He⁺ in a hard sphere with an axial octupole and a magnetic field

In atomic units and without spin, H = ½(p + A)² − 2/r + 8(2z³ − 3x²z − 3y²z), with A = 4(−y, x, 0), in the continuum ball r < 1, with ψ = 0 at its wall. Enclose E, the lowest level with L_z = −1. Levels are counted within that sector.

Bounds are rounded outwards (lower ones and floors down, upper ones up). Gaps come from the printed numbers.

Split off U = 8(2z³ − 3x²z − 3y²z) + 8(x² + y²), which is at least −16 in the ball. The rest, including 4L_z, separates, and local energies bound its first levels:
level | orbital | at least | with U = −16
1 | 2p | 2.30 | −13.70
2 | 3d | 9.31 | −6.69
3 | 4f | 17.36 | 1.36
4 | 3p | 21.07 | 5.07
5 | 5g | 26.58 | 10.58
6 | 4d | 33.25 | 17.25

Try f = r(1 − r)Y(1, −1), where Y(ℓ, m) are normalized spherical harmonics with Condon–Shortley signs.
  (2z³ − 3x²z − 3y²z)Y(1, −1) = r³[−(6√5/35)Y(2, −1) + (2√30/21)Y(4, −1)], and ⟨r³⟩ = 7/24.
  (x² + y²)Y(1, −1) = r²[(4/5)Y(1, −1) − (2√14/35)Y(3, −1)], and ⟨r²⟩ = 5/12.
With ⟨½p²⟩ = 21/2 and ⟨1/r⟩ = 7/4, E ≤ 10.5 − 3.5 − 4 + 8/3 ≤ 5.67, and the variance is 51.15. Temple's bound E ≥ ⟨H⟩ − variance/(ρ − ⟨H⟩) needs a floor ρ under level 2 but above ⟨H⟩, and −6.69 is too low.

To raise it, replace U by sU − 16(1 − s), so that every level rises with s. A floor ρ for one level then stays valid at larger s. There, each negative root of (H − ρ)v = μ(H − ρ)²v in a basis gives a floor ρ + 1/μ for one of the levels below (Lehmann). With 105 polynomials, and each s chosen beforehand from their Ritz values:
s | floor used | new floors, from level 1 | seconds, given the matrices
0.35 | 17.25 for level 6 | −7.34, −0.43, 7.65, 11.42, 16.94 | 0.006
0.6 | 16.94 for level 5 | −2.84, 4.02, 12.09, 15.94 | 0.007
0.8 | 15.94 for level 4 | 0.75, 7.57, 15.61 | 0.005
1 | 15.61 for level 3 | 4.32, 11.10 | 0.005
With ρ = 11.10 as the floor for level 2, the single function f gives E ≥ 5.667 − 51.15/5.433 ≥ −3.8. Four orthogonal functions, each normalized, do better:
function | row of H | row of H² | coefficient
r(1 − r)Y(1, −1) | 5.667, 5.112, −1.008, 1.460 | 83.258, 278.387, −29.305, 70.582 | 50
r(1 − r)(r − 5/8)Y(1, −1) | 5.112, 26.731, −0.781, 1.454 | 278.387, 1322.044, −53.216, 131.555 | −10
r²(1 − r)Y(2, −1) | −1.008, −0.781, 13.327, −1.011 | −29.305, −53.216, 336.076, −55.025 | 1
r⁴(1 − r)Y(4, −1) | 1.460, 1.454, −1.011, 35.012 | 70.582, 131.555, −55.025, 2144.510 | −1
That mixture has ⟨H⟩ ≈ 11576.861/2602 ≈ 4.449, ⟨H²⟩ ≈ 58259.756/2602 ≈ 22.390 and variance 2.60, so 4.05 ≤ E ≤ 4.45.

Lehmann's lower bound is Temple's for the best mixture. Here it and Ritz's upper bound use polynomials in r, x, y and z that vanish at the wall, and Δ ≈ 6.78 is the distance to level 2.
degree | functions | Lehmann from 11.10 | Ritz | gap/Δ | seconds, given the matrices
2 | 1 | −3.8 | 5.7 | 1.4 | 0.005
3 | 3 | 4.01 | 4.42 | 0.060 | 0.004
4 | 6 | 4.12 | 4.39 | 0.040 | 0.005
5 | 10 | 4.250 | 4.341 | 0.013 | 0.004
6 | 15 | 4.3248 | 4.3304 | 8.3e-4 | 0.005
8 | 28 | 4.32919 | 4.32983 | 9.4e-5 | 0.005
10 | 45 | 4.329773 | 4.329785 | 1.8e-6 | 0.006
12 | 66 | 4.32978400 | 4.32978415 | 2.2e-8 | 0.008
The first floor, −6.69, is below E itself.

The best function has ⟨2z³ − 3x²z − 3y²z⟩ ≈ −0.0314 (f has 0) and ⟨x² + y²⟩ ≈ 0.260 (f has 0.333), and its largest weights are 0.98624 on Y(1, −1), 0.01013 on Y(2, −1), 0.00185 on Y(4, −1), 0.00177 on Y(3, −1) and 7.1e-6 on Y(6, −1) (uncertified).

Scaling the applied fields:
factor | steps in s | level 2's floor before | after | lower | upper
0.1 | 1 | 11.31 | 12.92 | 5.9250 | 5.9251
0.3 | 1 | 7.31 | 12.27 | 5.2922 | 5.2923
0.7 | 3 | −0.69 | 11.41 | 4.5144 | 4.5145
1 | 4 | −6.69 | 11.10 | 4.3297 | 4.3298
1.3 | 5 | −12.69 | 11.04 | 4.4472 | 4.4473